Weighted clusters for the mixed-field Ising antiferromagnet on the hexagonal close-packed lattice, J = (1, 1), g = 12, h = 1.5

Spins 1/2 with Pauli matrices X, Y, Z sit on the infinite hexagonal close-packed lattice. Its 3D cell has two sites (A1, A2), and A1(1,0,0) is A1 shifted by (1,0,0) cells. Each cell's twelve bonds form two symmetry classes:
class 1, J₁ = 1: A1–A1(1,0,0), A1–A1(0,1,0), A1–A1(1,1,0), A2–A2(1,0,0), A2–A2(0,1,0), A2–A2(1,1,0) (in a layer, making sheets)
class 2, J₂ = 1: A1–A2, A1–A2(−1,0,0), A1–A2(0,1,0), A1–A2(0,0,−1), A1–A2(−1,0,−1), A1–A2(0,1,−1) (between layers, making a connected net)
H = Σ J ZᵢZⱼ − h Σ Xᵢ − g Σ Zᵢ counts each bond once, with g = 12 and h = 1.5. Bound the ground-state energy per site, e.

Bounds are rounded outwards (lower ones down, upper ones up). Unless stated otherwise, gaps and percentages come from the printed numbers.

Let z₁, z₂ be the means of ⟨ZZ⟩ over each class, x that of ⟨X⟩ over the sites and m that of ⟨Z⟩ over the sites. Then e = 3z₁ + 3z₂ − 1.5 x − 12m. A site's X term anticommutes with its half of its bonds plus its Z term, of norm 18. Their squares add, so e ≥ −√(1.5² + 18²) ≥ −18.0624.

Any state bounds e from above. These repeat a unit along the given cell vectors, perhaps with commuting or disjoint gates on top, so that interval arithmetic can evaluate them on the infinite lattice.
optimized unit | repeated by | e ≤
two unentangled spins | (1,0,0) (0,1,0) (0,0,1) | −6.6641
two spins with 12 commuting gates exp(−iθSᶻSᶻ), one a bond, in local axes | (1,0,0) (0,1,0) (0,0,1) | −6.7061
one 16-site cluster | (2,0,0) (1,2,−1) (0,2,1) | −6.6876
one 16-site cluster joined by four 4-site gates | (2,3,0) (1,0,1) (1,−1,−1) | −6.7000

For Anderson's cluster bound, spread one cell's total couplings, 6 for z₁, 6 for z₂, −3 for x and −24 for m, over the matching terms in a cluster, to make an operator W. Averaged over its symmetry copies, ⟨W⟩ = 2e in the ground state, so e ≥ λ/2 for its lowest eigenvalue λ. The weights can be tuned, and other terms added with weights that cancel over equivalent places, since neither changes that average. These are six of 48 clusters tried with tuned weights, each the best trade-off of bound and simplicity in its size range, except V, picked as a weaker contrast:
I, a class-1 triangle with two of its 23 neighbours: A1, A1(1,0,0), A1(0,−1,0), A2, A2(0,0,−1)
II, a class-1 triangle with four of its 23 neighbours: A1, A1(1,0,0), A1(0,−1,0), A2, A2(0,0,−1), A1(1,1,0), A1(1,−1,0)
III, a triangle with six of its 22 neighbours: A1, A2, A2(0,1,0), A2(−1,0,0), A2(1,1,0), A1(1,0,0), A1(1,1,0), A2(1,0,0), A2(1,2,0)
IV, a tetrahedron with seven of its 25 neighbours: A1, A2, A2(−1,0,0), A2(0,1,0), A1(0,0,1), A1(1,0,0), A1(−1,0,0), A1(0,1,0), A1(0,−1,0), A1(1,1,0), A1(−1,−1,0)
V, a class-1 triangle with two of its 23 neighbours and six further sites: A1, A1(1,0,0), A1(0,−1,0), A2, A2(0,0,−1), A1(0,0,1), A1(0,0,−1), A1(1,0,1), A1(1,0,−1), A1(0,−1,1), A1(0,−1,−1)
VI, A1 with its twelve neighbours: A1, A1(1,0,0), A1(−1,0,0), A1(0,1,0), A1(0,−1,0), A1(1,1,0), A1(−1,−1,0), A2, A2(−1,0,0), A2(0,1,0), A2(0,0,−1), A2(−1,0,−1), A2(0,1,−1)

The table has certified lower bounds on e, with the number of free weights in brackets. The gap is from a row's best bound to the best trial state's energy, relative to that energy's magnitude, 6.7061.
cluster | sites | bonds by class | equal weights | tuned weights | added pair terms | added three-site terms | gap | seconds
I | 5 | 3+6 | −7.5482 | −6.8132 (2) | −6.8131 (3) | none free | 1.6% | 0.1
II | 7 | 7+6 | −8.2296 | −6.7919 (10) | −6.7649 (28) | −6.7640 (92) | 0.86% | 1
III | 9 | 12+9 | −7.2876 | −6.7761 (7) | −6.7740 (21) | −6.7724 (83) | 0.99% | 11
IV | 11 | 15+12 | −7.9588 | −6.7539 (11) | −6.7480 (34) | −6.7474 (160) | 0.62% | 48
V | 11 | 9+12 | −7.7964 | −6.8008 (6) | −6.7967 (21) | −6.7940 (93) | 1.3% | 41
VI | 13 | 18+18 | −8.3426 | −6.7385 (8) | −6.7335 (25) | not run | 0.41% | 35
On VI, tuned weights close 98% of the gap from −8.3426 and added pair terms 0.31%. The 7 sites of II beat the 11 of V by 0.03.

Number the sites of IV from 1 to 11. Each row's terms share its weight evenly.
for | terms | equal weight | mean in a ground state of that W | tuned weight
z₁ | 1–6, 1–7, 1–8, 1–9, 1–10, 1–11 | 2.4 | −0.957 | 4.38
z₁ | 2–3, 2–4, 3–4 | 1.2 | 0.726 | 1.17
z₁ | 6–9, 7–11, 8–10 | 1.2 | 0.959 | 0.27
z₁ | 6–10, 7–8, 9–11 | 1.2 | 0.959 | 0.18
z₂ | 1–2, 1–3, 1–4 | 1.5 | −0.844 | 3.89
z₂ | 2–5, 3–5, 4–5 | 1.5 | 0.808 | 0.59
z₂ | 2–6, 2–9, 3–7, 3–11, 4–8, 4–10 | 3 | 0.840 | 1.52
x | 1 | −3/11 | 0.203 | −1.81
x | 2, 3, 4 | −9/11 | 0.501 | −0.93
x | 5 | −3/11 | 0.318 | 0
x | 6, 7, 8, 9, 10, 11 | −18/11 | 0.201 | −0.26
m | 1 | −24/11 | −0.977 | −9.26
m | 2, 3, 4 | −72/11 | 0.859 | −8.2
m | 5 | −24/11 | 0.946 | −0.51
m | 6, 7, 8, 9, 10, 11 | −144/11 | 0.979 | −6.03
Equal weights let m be −0.977 on site 1 but 0.979 on the equivalent site 6. Tuning gives these two terms the weights −9.3 and −1.0, and both means become 0.759 in a mixture of the tuned W's lowest states. With these rounded weights, interval Cholesky factorization proves W ≥ −13.5106, so e ≥ −6.7553. The table's −6.7539 comes from a separate certificate, with the weights tuned to seven decimals.

That optimum still tells apart operators that the lattice makes equivalent. Added terms equalize the sets (a) and (b) in turn, each the best of up to four tried, using six of the 23 further free weights.
set | added terms | mean just before its turn | weight
(a) | Y₁Y₆, Y₁Y₈, Y₁Y₁₀, Y₁Y₇, Y₁Y₉, Y₁Y₁₁ | 0.067 | −0.527
(a) | Y₂Y₄, Y₂Y₃, Y₃Y₄ | 0.087 | 0.502
(a) | Y₈Y₁₀, Y₆Y₉, Y₇Y₁₁ | 0.093 | 0.035
(a) | Y₆Y₁₀, Y₇Y₈, Y₉Y₁₁ | 0.071 | −0.01
(b) | X₁X₆, X₁X₈, X₁X₁₀, X₁X₇, X₁X₉, X₁X₁₁ | 0.308 | −0.428
(b) | X₂X₄, X₂X₃, X₃X₄ | 0.324 | 0.431
(b) | X₈X₁₀, X₆X₉, X₇X₁₁ | 0.319 | 0.031
(b) | X₆X₁₀, X₇X₈, X₉X₁₁ | 0.302 | −0.034
The 15 earlier weights are now 3.669, 2.166, 0.116, 0.049, 4.399, 0.916, 0.685, −1.685, −1.444, 0, 0.129, −9.299, −9.831, −0.781, −4.089. With this rounding, W ≥ −13.4977, so e ≥ −6.7489, a gain of 0.0064. With unrounded weights, the two steps bring 60% and 40% of the gain. The table's −6.7480 comes from a separate certificate, with all 34 free weights tuned to seven decimals.

The best lower bound is the table's entry for VI with added pair terms, whose certificate isn't printed. So −6.7335 ≤ e ≤ −6.7061, which is 0.0420 to 0.0694 below the unentangled state's −6.6641.
uncertified mean | optimum of cluster VI | best trial state | difference × coefficient in e
z₁ | 0.5624 | 0.6239 | 0.1845
z₂ | 0.5625 | 0.6239 | 0.1842
x | 0.5823 | 0.5859 | −0.0054
m | 0.7695 | 0.7976 | −0.3372
The last column adds up to 0.0261, which differs from cluster VI's gap of 0.0274 owing to rounding.

Retuning cluster IV, without added terms, at other values of h gives these bounds, beside its uncertified means:
h | e ≥ | z₁ | z₂ | x | m
0 | −6.0001 | 0.41 | 0.41 | 0.01 | 0.70
0.5 | −6.2170 | 0.61 | 0.61 | 0.48 | 0.80
1 | −6.4714 | 0.58 | 0.57 | 0.54 | 0.78
2 | −7.0584 | 0.51 | 0.50 | 0.63 | 0.74
2.5 | −7.3806 | 0.47 | 0.47 | 0.66 | 0.71
3.5 | −8.0666 | 0.42 | 0.41 | 0.71 | 0.67
Used as a trial state at another h, the original ground state has energy e + (−x)(h − 1.5), which can't be below that row's bound. Since e ≤ −6.7061, h = 2.5 gives x ≤ (−7.3806 + 6.7061)/(−1) ≤ 0.675 and h = 0.5 gives x ≥ (−6.2170 + 6.7061)/1 ≥ 0.489.